An infinite capped chair honeycomb sheet of CBr, with a cell of 4.8 bohr and model ions

The sheet has two axes of 4.8 bohr at 120°, and each cell holds C at ±(1/3, 2/3, 0.45) and Br at ±(1/3, 2/3, 4), given as two fractions of those axes and a height z in bohr. The atoms are clamped model ions, with Z = 4, r_c = 0.74 for C, and Z = 7, r_c = 0.8 for Br. They repel as point charges, and attract an electron by −Z[erf(2r/r_c + 2) + erf(2r/r_c − 2)]/2r. Electrons, N = 22 per cell, move in all of three-dimensional space with kinetic energy p²/2 and repulsion 1/r (atomic units). Bound the ground-state energy per cell, e, in the limit of large periodic supercells.

Bounds are rounded outwards (lower ones down, upper ones up). Gaps and percentages come from the printed numbers.

From below. Replace the repulsion by erf(r/s)/r with s = 1.2, which is smaller and has a positive Fourier transform. Its energy then lies above its tangent at any reference charge (Onsager). Neutralize each ion by Gaussian clouds ∝ exp(−r²/w²), with the charges C 2.2 (w = 1.4) + 1.8 (w = 2); Br 3.8 (w = 1.6) + 3.2 (w = 1.9). The electrons become independent, and a cloud of charge q adds q erf(r/√(w² + s²))/r to its ion's potential, which makes it short-ranged:

r | 0.4 | 0.7 | 1 | 2 | 3
C | 1.2 | −0.38 | −1.3 | −0.34 | −0.057
Br | 2.3 | −0.0026 | −1.8 | −0.63 | −0.11

The constants per cell are −N/(s√π) = −10.343 for the electrons' self-energy, −27.070 for the clouds', and 4.537 from the leftover repulsions Σqq′ erfc(d/√(w² + w′² + s²))/d between sites at distance d. They come from these pairs, at unrounded d:

pair | d | number per cell | energy
C–C | 2.914 | 3 | 2.033
C–Br | 3.550 | 2 | 1.018
C–C | 4.800 | 6 | 0.255
Br–Br | 4.800 | 6 | 0.836
C–Br | 5.242 | 6 | 0.223
others | – | – | 0.172

Neumann walls can only lower the levels, so cut space at a centred slab of thickness 18. Outside it the potential exceeds −0.0015, and electrons that find no lower level are placed at that floor. Each screened ion's potential is negative from the walls on, so adding its mirror images lowers the potential inside and makes it periodic. Those bands are certified with 1664 cosine and plane waves, where a Schur complement for the others costs 0.0088, and on 144 k-points, where concavity in k costs 0.058. With both allowances they sum to at least −8.998, and the occupied ones, with all but the farthest waves' part of that complement, are:

band | near k = 0 | sampled range | electrons | energy
1 | −0.995 | −0.995 to −0.739 | 2 | −1.733
2 | −0.891 | −0.891 to −0.731 | 2 | −1.578
3 | −0.807 | −0.807 to −0.581 | 2 | −1.379
4 | −0.490 | −0.600 to −0.437 | 2 | −1.020
5 | −0.326 | −0.459 to −0.299 | 2 | −0.766
6 | −0.068 | −0.433 to −0.068 | 2 | −0.664
7 | −0.018 | −0.369 to −0.018 | 2 | −0.536
8 | −0.018 | −0.367 to −0.018 | 2 | −0.450
9 | 0.040 | −0.306 to 0.040 | 1.99 | −0.380
10 | 0.040 | −0.248 to 0.040 | 1.9 | −0.254
11 | 0.054 | −0.234 to 0.054 | 1.82 | −0.177
12 | 0.104 | −0.005 to 0.104 | 0.17 | −0.0009
The floor takes the other 0.12 of the 22 electrons, with energy −0.0002. The energies total −8.938. Concavity, the farthest waves and rounding take off another 0.060.

From above. Take Bloch orbitals that vanish on the walls (1603 waves, periodic parts frozen around each of 36 k-points). Confining the electric field to the slab can only raise its energy (Thomson), which bounds the electrostatics by an Ewald sum over mirror images, whose cores only repel. The freezing damps exchange at separation r by no more than a factor 1 − (r/13)², and what lies beyond is negative and dropped.

trial state | kinetic | ions and Hartree ≤ | exchange ≤ | e ≤ | time
unpolarized | 15.259 | −41.490 | −7.697 | −33.92 | 80 s

The lower bound depends on the clouds as follows, each with its own s. The sums list the three constants in the order above, and gaps are relative to the trial state's exchange energy.

clouds | s | constants + bands | e ≥ | gap to −33.92, over 7.697 | time
points (w = 0) | 2 | −6.206 − 36.672 + 0.903 − 6.531 | −48.51 | 190% | 16 s
C 4 (w = 1.7); Br 7 (w = 1.7) | 1.2 | −10.343 − 27.296 + 4.285 − 8.521 | −41.88 | 103% | 17 s
C 2.2 (w = 1.4) + 1.8 (w = 2); Br 3.8 (w = 1.6) + 3.2 (w = 1.9) | 1.2 | −10.343 − 27.070 + 4.537 − 8.998 | −41.88 | 103% | 17 s

At fixed clouds, s trades two losses, measured here in the best trial state: the dropped repulsion erfc(r/s)/r, mirror images included, and the energy of the density's fluctuations about its mean.

s | dropped repulsion | fluctuations | constants + bands | e ≥
0.54 | 0.590 | 15.8 | −22.986 − 29.521 + 3.052 − 2.971 | −52.43
0.84 | 1.49 | 8.17 | −14.776 − 28.560 + 3.558 − 4.733 | −44.52
1.2 | 3.21 | 4.48 | −10.343 − 27.070 + 4.537 − 8.998 | −41.88
1.5 | 5.21 | 3.00 | −8.275 − 25.673 + 5.730 − 14.268 | −42.49
1.8 | 7.72 | 2.13 | −6.896 − 24.232 + 7.326 − 20.522 | −44.33

The walls can also be moved in. The spreads are the electrons' uncertified rms z.

slab | potential outside ≥ | e ≥ (Neumann) | spread | e ≤ (Dirichlet) | spread
14 | −0.12 | −42.18 | some at the floor | −33.72 | 3.38
16 | −0.015 | −41.90 | some at the floor | −33.90 | 3.41
18 | −0.0015 | −41.88 | some at the floor | −33.92 | 3.43

So −41.88 ≤ e ≤ −33.92, a gap of 0.362 per electron. Per cell it is 103% of the trial exchange energy and 23% of the upper bound's size. Narrowing the slab to 14 costs 0.30 below and 0.20 above, and there the proved floor outside, which is not sharp, limits the Fermi level. At s = 1.2 the two losses make up 40.3% and 56.3% of the gap, and the band sum's allowances 0.8%, which leaves 2.6% for the rest.